Bounds on the spin states of a dimer of σ-, π- and δ-bonded ions with seven electrons

The cluster has eight orbitals and seven electrons, with model parameters in eV:
- ions A and B: orbitals σ, π, π′ and δ at ε = 0; U = 5, J = 0.8
Each atom has Σ εᵢnᵢ + U Σ nᵢ↑nᵢ↓, plus Kanamori's (U − 5J/2)nᵢnⱼ − 2J Sᵢ·Sⱼ + J(c†ᵢ↑c†ᵢ↓cⱼ↓cⱼ↑ + h.c.) for each pair of its orbitals. The hopping −t Σσ (c†ᵢσ cⱼσ + h.c.) has t = 2 for A(σ)–B(σ); t = 1 for A(π)–B(π) and A(π′)–B(π′); t = 0.25 for A(δ)–B(δ).

E(S) is this finite model's lowest energy with total spin S, measured from 23.4 eV, the rounded minimum without hopping. Which spin is lowest, and how much of the Hilbert space does a proof need?

Bounds are rounded outwards (lower ones down, upper ones up, after a tiny safety margin that can shift even round values). Unless stated otherwise, differences and percentages come from the printed numbers.

Write n(s) for an atom with n electrons and spin s. The atomic multiplets used below are
- A and B: 2(1) at 2.6; 2(0) at 4.2; 3(3/2) at 7.8; 3(1/2) at 10.2 and 12.6; 4(2) at 15.6; 4(1) at 18.8 and 20.4; 4(0) at 20.4 and 22; 5(3/2) at 30.8; 5(1/2) at 33.2 and 35.6

Sort the states of spin S into classes by the multiplet on each atom, merging classes that differ by a symmetry of the bond pattern. If a state's parts have lengths xₖ, then ⟨H⟩ ≥ Σ fₖxₖ² − 2Σ τₖₗxₖxₗ, where fₖ is class k's atomic energy and τₖₗ, for l < k, is the norm of the hopping between two classes. So this comparison matrix's lowest eigenvalue bounds E(S) from below. H also conserves the parity of the electron count in each of {A(σ), B(σ)}, {A(π), B(π)}, {A(π′), B(π′)} and {A(δ), B(δ)}, so each parity sector can have its own matrix, and E(S) is at least the least of their bounds. Numerically a lowest state lies in (even, even, even, odd) for S = 1/2 and (odd, even, even, even) for S = 7/2. There the matrix has 24 classes for S = 1/2 and one class for S = 7/2, of which the table lists the main ones. Hopping within a class lowers f by the amount shown.

class | A B | f | τ to earlier rows, S = 1/2 | τ to earlier rows, S = 7/2 | x² at the bound, S = 1/2 | true weight
1 | 4(2) 3(3/2) | 0 | 0.0625 within | 2.00 within | 0.219 | 0.591
2 | 4(1) 3(3/2) | 3.2 | 1.95 to 1, 0.444 within | no such state | 0.181 | 0.168
3 | 4(1) 3(3/2) | 4.8 | 1.94 to 1, 0.423 to 2, 0.0417 within | no such state | 0.105 | 0.084
4 | 4(1) 3(1/2) | 5.6 | 1.99 to 2, 1.48 to 3, 0.810 within | no such state | 0.131 | 0.056
5 | 4(0) 3(1/2) | 7.2 | 2.01 to 4, 1.54 within | no such state | 0.039 | 0.008
6 | 4(1) 3(1/2) | 7.2 | 2.02 to 2, 1.11 to 3, 0.626 to 4, 1.40 to 5, 0.375 within | no such state | 0.089 | 0.011
7 | 4(1) 3(1/2) | 8 | 1.63 to 3, 0.586 to 6 | no such state | 0.020 | 0.00001
8 | 4(0) 3(1/2) | 8.8 | 1.93 to 4, 1.16 to 5, 1.08 to 6, 1.84 to 7, 0.810 within | no such state | 0.045 | 0.003
9 | 4(1) 3(1/2) | 9.6 | 1.82 to 3, 0.556 to 6, 1.28 to 8, 0.0833 within | no such state | 0.019 | 0.006
10 | 5(3/2) 2(1) | 10 | 2.74 to 1, 0.598 to 2, 0.0589 to 3, 2.09 to 4, 1.57 to 6, 1.15 to 7, 1.29 to 9 | no such state | 0.051 | 0.054
11 | 4(0) 3(1/2) | 11.2 | 1.75 to 6, 0.995 to 8, 1.46 to 9, 0.889 within | no such state | 0.011 | 0.0007
12 | 5(1/2) 2(1) | 12.4 | 2.86 to 2, 1.57 to 3, 0.885 to 4, 1.98 to 5, 0.530 to 6, 0.415 to 7, 1.53 to 8, 0.393 to 9, 1.24 to 11 | no such state | 0.041 | 0.012
13 | 5(1/2) 2(0) | 14 | 2.72 to 4, 1.64 to 5, 1.53 to 6, 1.30 to 7, 1.15 to 8, 0.906 to 9, 0.703 to 11 | no such state | 0.020 | 0.003
14 | 5(1/2) 2(1) | 14.8 | 2.58 to 3, 0.786 to 6, 1.81 to 8, 0.0589 to 9, 1.04 to 11 | no such state | 0.008 | 0.002
the rest | … | … | … | … | 0.021 | 0.001

With their entries unrounded, the whole matrices' lowest eigenvalues are at least −4.500 and −2.001. Next, keep all states below a cut in f. Alone they give an upper bound. Keeping their coupling to the rest, whose own block is replaced by floors from its comparison matrix, gives a lower bound. For S = 1/2 the cuts keep 8, 8, 416, 1416 and 2104 of 2352 states. The last row is a verified diagonalization, and the others took 61 s in all.

method | E(1/2) | E(3/2) | E(5/2) | E(7/2)
classes by charge alone | ≥ −3.522 | ≥ −3.207 | ≥ −2.713 | ≥ −2.001
classes by multiplet | ≥ −5.295 | ≥ −5.585 | ≥ −3.971 | ≥ −2.001
classes by multiplet and parity | ≥ −4.519 | ≥ −4.335 | ≥ −3.030 | ≥ −2.001
cut at 1 eV | [−4.519, −0.499] | [−4.335, −0.999] | [−3.030, −1.499] | [−2.001, −1.999]
cut at 3 eV | [−4.519, −0.499] | [−4.335, −0.999] | [−2.707, −1.499] | [−2.001, −1.999]
cut at 6 eV | [−4.370, −1.735] | [−3.652, −1.911] | [−2.221, −2.005] | [−2.001, −1.999]
cut at 10 eV | [−2.839, −1.789] | [−2.569, −1.925] | [−2.221, −2.005] | [−2.001, −1.999]
cut at 16 eV | [−2.644, −2.596] | [−2.522, −2.509] | [−2.221, −2.220] | [−2.001, −1.999]
all states | [−2.6291, −2.6290] | [−2.5213, −2.5212] | [−2.2203, −2.2202] | [−2.0001, −1.9999]

For S = 1/2 the multiplet bound in the sector shown misses the last row's upper end by 1.871 eV, or 71% of |E(1/2)|, which measures the gain from hopping. Making the true state's couplings between classes all negative accounts for 6% of the unrounded slack; that part is interference around loops of classes. Finer classes needn't help: for S = 1/2, 3/2 and 5/2, splitting the charge classes by multiplet lowers the bound. The ground state is a doublet, and the quartet is 107.7 to 107.9 meV higher. Given its upper bound, the rows down to the cut at 10 eV already exclude the other spins shown. Successive intervals from S = 1/2 are in the ratio 1 : 2.79 : 2.04, where a Heisenberg coupling gives 1 : 5/3 : 7/3 and pure double exchange gives equal ones.

With every hopping scaled, the bound by multiplet and parity and a numerical eigenvector give these brackets.

factor | E(1/2) | E(3/2) | E(5/2) | E(7/2) | width/|E(1/2)|
0.25 | [−0.264, −0.250] | [−0.366, −0.347] | [−0.446, −0.430] | [−0.50001, −0.49999] | 5.6%
0.5 | [−0.916, −0.752] | [−1.046, −0.863] | [−1.078, −0.955] | [−1.00001, −0.99999] | 22%
1.5 | [−9.923, −5.477] | [−8.904, −5.015] | [−5.526, −4.089] | [−3.00001, −2.99999] | 81%
2 | [−15.744, −8.857] | [−13.742, −7.938] | [−8.216, −6.324] | [−4.00001, −3.99999] | 78%